A correlation in the Ising ferromagnet on a three-dimensional net with coordination 4 and 5

The infinite net has sites A, B and C in each cell (x,y,z). The bonds are A–B, A–B(1,0,0), A–B(0,0,−1), A–C(0,−1,0), A–C(0,−1,−1), B–C, B–C(0,0,−1) and their translates, where a bare letter means cell 0. Each site has a spin + or −, and δᵢⱼ is 1 for equal spins and 0 otherwise. The Boltzmann weight has a factor (4/3)^δᵢⱼ for each bond. Up to a shift of the energy's zero, that is H = −ΣJσᵢσⱼ with βJ = 0.144. Bound ⟨δᵢⱼ⟩ on sites A and B(0,0,−1), averaged over the lattice's symmetries, in any periodic Gibbs state.

Bounds are rounded outwards (lower ones down, upper ones up), and the gaps between them come from the printed numbers.

Averaging over lattice symmetries and reversing all spins keeps a state Gibbs. In a Gibbs state any finite set of free sites has Boltzmann probabilities given its boundary (the Dobrushin–Lanford–Ruelle equations), but the boundary's distribution is unknown. So any quantity's average lies between its least and greatest conditional mean, and terms that average to zero by symmetry may be added to it first. The tables give these conditional means, with one boundary state for each distinct row of means, and in each ⟨X⟩ is the wanted average.

Let site 0 = A be free, with the boundary 1 = B, 2 = B(1,0,0), 3 = B(0,0,−1), 4 = C(0,−1,0), 5 = C(0,−1,−1). Take X = (δ₀₁ + δ₀₃)/2.
boundary | odds +:− | X
+++++ | 1024:243 | 1024/1267
++++− | 64:27 | 64/91
+++−− | 4:3 | 4/7
++−++ | 64:27 | 1/2
+−+−− | 3:4 | 3/7
X is least at +−+−−, so ⟨X⟩ ≥ 3/7. X is greatest at +++++, so ⟨X⟩ ≤ 1024/1267.

Let sites 0 = B(0,0,−1) and 1 = A be free, with the boundary 2 = A(0,0,−1), 3 = A(−1,0,−1), 4 = C(0,0,−1), 5 = C(0,0,−2), 6 = B, 7 = B(1,0,0), 8 = C(0,−1,0), 9 = C(0,−1,−1). Take X = δ₀₁ and Y = (δ₀₂ + δ₁₆)/2. By symmetry ⟨X⟩ = ⟨Y⟩.
boundary | odds ++:+−:−+:−− | X | Y | X − (2/9)(X − Y) | X + (1/4)(X − Y)
++++++++ | 65536:15552:15552:6561 | 0.6986 | 0.7857 | 0.718 | 0.67683
+++++++− | 4096:1728:972:729 | 193/301 | 0.7237 | 0.660 | 0.621
++++++−− | 1024:768:243:324 | 4/7 | 437/674 | 0.589 | 0.552
+++++−−− | 3072:4096:729:1728 | 192/385 | 0.570 | 0.515 | 0.481
++++−+++ | 4096:1728:972:729 | 193/301 | 0.550 | 0.621 | 0.664
++++−++− | 1024:768:243:324 | 4/7 | 206/337 | 0.580 | 0.561
++++−+−− | 3072:4096:729:1728 | 192/385 | 0.675 | 0.538 | 0.455
++++−−−− | 27648:65536:6561:27648 | 0.434 | 0.731 | 0.500 | 0.360
+++−+++− | 256:108:108:81 | 337/553 | 52/79 | 0.620 | 0.597
+++−++−− | 64:48:27:36 | 4/7 | 29/50 | 0.573 | 0.569
+++−+−−− | 192:256:81:192 | 384/721 | 1/2 | 0.525 | 0.541
+++−−+++ | 256:108:108:81 | 337/553 | 1/2 | 0.585 | 0.637
+++−−++− | 64:48:27:36 | 4/7 | 14/25 | 0.569 | 0.574
+++−−+−− | 192:256:81:192 | 384/721 | 64/103 | 0.552 | 0.510
++−−++−− | 4:3:3:4 | 4/7 | 1/2 | 0.556 | 0.589
++−−+−−− | 36:48:27:64 | 4/7 | 21/50 | 0.538 | 0.609
++−−−+++ | 64:27:48:36 | 4/7 | 11/25 | 0.542 | 0.604
+−−−+−−− | 81:108:108:256 | 337/553 | 27/79 | 0.550 | 0.676
+−−−−+++ | 192:81:256:192 | 384/721 | 39/103 | 154/309 | 0.571
X − (2/9)(X − Y) is least at +−−−−+++, so ⟨X⟩ ≥ 154/309. X + (1/4)(X − Y) is greatest at ++++++++, so ⟨X⟩ ≤ 0.6769.

Using every such identity gives a linear program for the boundary states' probabilities. Each row below adds one set of free sites, which replaces any that it contains. Gaps are relative to |⟨δᵢⱼ⟩ − 1/2|, the distance from random states, which is 0.0785 at the last row's midpoint.
region added | unknowns | ⟨δᵢⱼ⟩ ≥ | ⟨δᵢⱼ⟩ ≤ | gap | time
each single site | 15 | 0.428 | 0.792 | 464% | 0.01 s
C(0,−1,−1), A | 64 | 0.515 | 0.657 | 181% | 0.02 s
B(0,0,−1), A | 136 | 0.538 | 0.627 | 113% | 0.04 s
A, B(1,0,0) | 180 | 0.538 | 0.627 | 113% | 0.05 s
C(0,−1,−1), C(0,−1,0), A | 188 | 0.539 | 0.627 | 112% | 0.04 s
C(0,−1,−1), B(0,0,−1), A | 372 | 0.544 | 0.615 | 90% | 0.1 s
C(0,−1,−1), B(0,0,−1), C(0,0,−1), A | 388 | 0.544 | 0.615 | 90% | 0.1 s
C(0,0,−1), A, B, C, A(0,0,1) | 860 | 0.560 | 0.596 | 46% | 0.8 s
C(0,0,−1), C(0,−1,0), A, B, C, A(0,0,1) | 1,100 | 0.561 | 0.596 | 45% | 2 s

In row 7, the range is [0.481, 0.670] from one region and its own symmetries alone, the same with identities between single sites and [0.544, 0.615] with those between pairs. The largest shifts, in total variation, that each neighbour alone can cause in a site's distribution sum to as much as 5×1/7 ≈ 0.714, so Dobrushin's criterion proves the Gibbs state unique. With the weight (4/3)^(δᵢⱼ) changed to w^(δᵢⱼ), row 7 gives [0.520, 0.528] at w = 11/10, [0.533, 0.561] at w = 6/5, [0.551, 0.772] at w = 5/3 and [0.522, 0.969] at w = 5/2.